Ground-state bootstrap of a Kerr oscillator with two- and four-photon driving

A bosonic mode a has, with no cut-off on the number of quanta,
  H = a†²a² − a†a + 2(a†² + a²) − 0.1(a†⁴ + a⁴).
Bound its lowest eigenvalue E₀ on both sides.

Bounds, including derived ones, are rounded outwards (lower ones down, upper ones up). Widths and growth factors come from the printed numbers, and keep two significant digits.

Means are taken in a ground state, averaged over a → −a and complex conjugation, so they are real. The equation of motion is
  [a, H] = −0.4a†³ + 2a†a² + 4a† − a
For y(m, n) = ⟨a†ᵐaⁿ⟩, stationarity is the recursion
  0.4n y(m + 3, n − 1) + 2(m − n) y(m + 1, n + 1) − 0.4m y(m − 1, n + 3) + 0.6n(n − 1) y(m + 2, n − 2) − 4n y(m + 1, n − 1) + (m − n)(m + n − 2) y(m, n) + 4m y(m − 1, n + 1) − 0.6m(m − 1) y(m − 2, n + 2) + 0.4n(n − 2)(n − 1) y(m + 1, n − 3) − 2n(n − 1) y(m, n − 2) + 2m(m − 1) y(m − 2, n) − 0.4m(m − 2)(m − 1) y(m − 3, n + 1) + 0.1n(n − 3)(n − 2)(n − 1) y(m, n − 4) − 0.1m(m − 3)(m − 2)(m − 1) y(m − 4, n) = 0
Some of its first cases, as ⟨[O, H]⟩ = 0, are
  O = a²: 3.2⟨a†a³⟩ − 1.2⟨a²⟩ + 8⟨a†a⟩ + 4 = 0
  O = a†a³: 0.4⟨a⁶⟩ + 2.8⟨a†²a⁴⟩ − 4⟨a⁴⟩ + 0.4⟨a†a³⟩ + 12⟨a†²a²⟩ − 2.4⟨a²⟩ + 12⟨a†a⟩ = 0
  O = a⁴: 8⟨a†a⁵⟩ − 1.6⟨a†³a³⟩ + 8⟨a⁴⟩ + 16⟨a†a³⟩ − 7.2⟨a†²a²⟩ + 24⟨a²⟩ − 9.6⟨a†a⟩ − 2.4 = 0
  O = a†a⁵: 0.4⟨a⁸⟩ + 8⟨a†²a⁶⟩ − 2⟨a†⁴a⁴⟩ − 4⟨a⁶⟩ + 16⟨a†a⁵⟩ + 20⟨a†²a⁴⟩ − 12⟨a†³a³⟩ + 40⟨a†a³⟩ − 24⟨a†²a²⟩ − 12⟨a†a⟩ = 0
No operator lowers the ground energy, so ⟨O†[H, O]⟩ ≥ 0:
  O = a: 0.4⟨a⁴⟩ − 2⟨a†²a²⟩ − 4⟨a²⟩ + ⟨a†a⟩ ≥ 0
  O = a†: −0.4⟨a⁴⟩ + 2⟨a†²a²⟩ + 4⟨a²⟩ + 3⟨a†a⟩ − 1 ≥ 0
  O = a†a: 1.6⟨a⁴⟩ − 8⟨a²⟩ ≥ 0
  O = a²: 0.8⟨a†a⁵⟩ − 4⟨a†³a³⟩ + 1.2⟨a⁴⟩ − 8⟨a†a³⟩ − 4⟨a²⟩ ≥ 0
  O = a†²: −0.8⟨a†a⁵⟩ + 4⟨a†³a³⟩ − 2.8⟨a⁴⟩ + 8⟨a†a³⟩ + 24⟨a†²a²⟩ + 20⟨a²⟩ + 24⟨a†a⟩ ≥ 0

For a short certificate, H equals −7.974 + v†Gv, where the positive pivots of G's Gaussian elimination show that it is a sum of squares:
  v = (a², a†a, a†², 1), G = [0.70764, −0.1143, −0.1, 2.259; −0.1143, 0.2333, 0.1143, −0.73477; −0.1, 0.1143, 0.05906, −0.4876; 2.259, −0.73477, −0.4876, 7.85588], pivots ≈ 0.71, 0.21, 9.0×10⁻⁵, 0.0035
So E₀ ≥ −7.974.

By themselves, squares O†O with O above degree 2 add nothing, since their leading terms can't cancel. They count in the rows that impose both ⟨O†O⟩ ≥ 0 and ⟨O†[H, O]⟩ ≥ 0. The table has the least and greatest ⟨H⟩ that the constraints allow, for all O up to a degree, from exactly checked semidefinite duals. The width between them is relative to 0.0997, the best upper bound's gain over the best coherent state, whose energy is about −7.8125.

constraints | free moments | lower | upper | width | seconds
squares only | 5 | −7.9680 | none | — | 0.02
both, degree 2 | 6 | −7.9680 | −3.7931 | 42 | 0.04
both, degree 3 | 8 | −7.9637 | −7.8845 | 0.79 | 0.07
both, degree 4 | 10 | −7.91222689 | −7.9029 | 0.094 | 0.1
both, degree 5 | 12 | −7.9122260334 | −7.9065 | 0.057 | 0.2
both, degree 6 | 14 | −7.9122260333 | −7.9122260323 | 1.0×10⁻⁸ | 0.2

A trial state with 70 oscillator states gives E₀ ≤ −7.9122260332. With constraints left out at degree 5, and a looser tolerance that alone can cost up to 10⁻⁹, each bound's distance from the opposite end of the best interval, [−7.9122260333, −7.9122260332], grows by the factor in brackets:

restriction | lower | upper
O above degree 2 only annihilates | −7.9680 (×2.8×10⁸) | −7.1936 (×130)
O above degree 2 has at most one creation operator | −7.9680 (×2.8×10⁸) | −7.3035 (×110)
⟨O†[H, O]⟩ ≥ 0 only to degree 4, stationarity kept | −7.9122260339 (×3.5) | −7.9040 (×1.4)
⟨O†O⟩ only to degree 4 | −7.9122260340 (×4.0) | −7.9048 (×1.3)

With ⟨H⟩ at most the trial state's energy, the constraints bound other means, beside uncertified values.

mean of | certified at degree 5 | an optimum with squares only
a†a | [3.10147, 3.10148] | 3.15
a†²a² | [9.89214, 9.89215] | 9.83
a†² + a² | [−6.26064, −6.26063] | −6.25

The best coherent state, rounded to a = 1.8i, gives E₀ ≤ −7.8019. The ratio ⟨a†²a²⟩/⟨a†a⟩² is in [1.0283, 1.0284], so the quanta are bunched. The variance of a + a† is in [0.9423, 0.9424], below the vacuum's 1.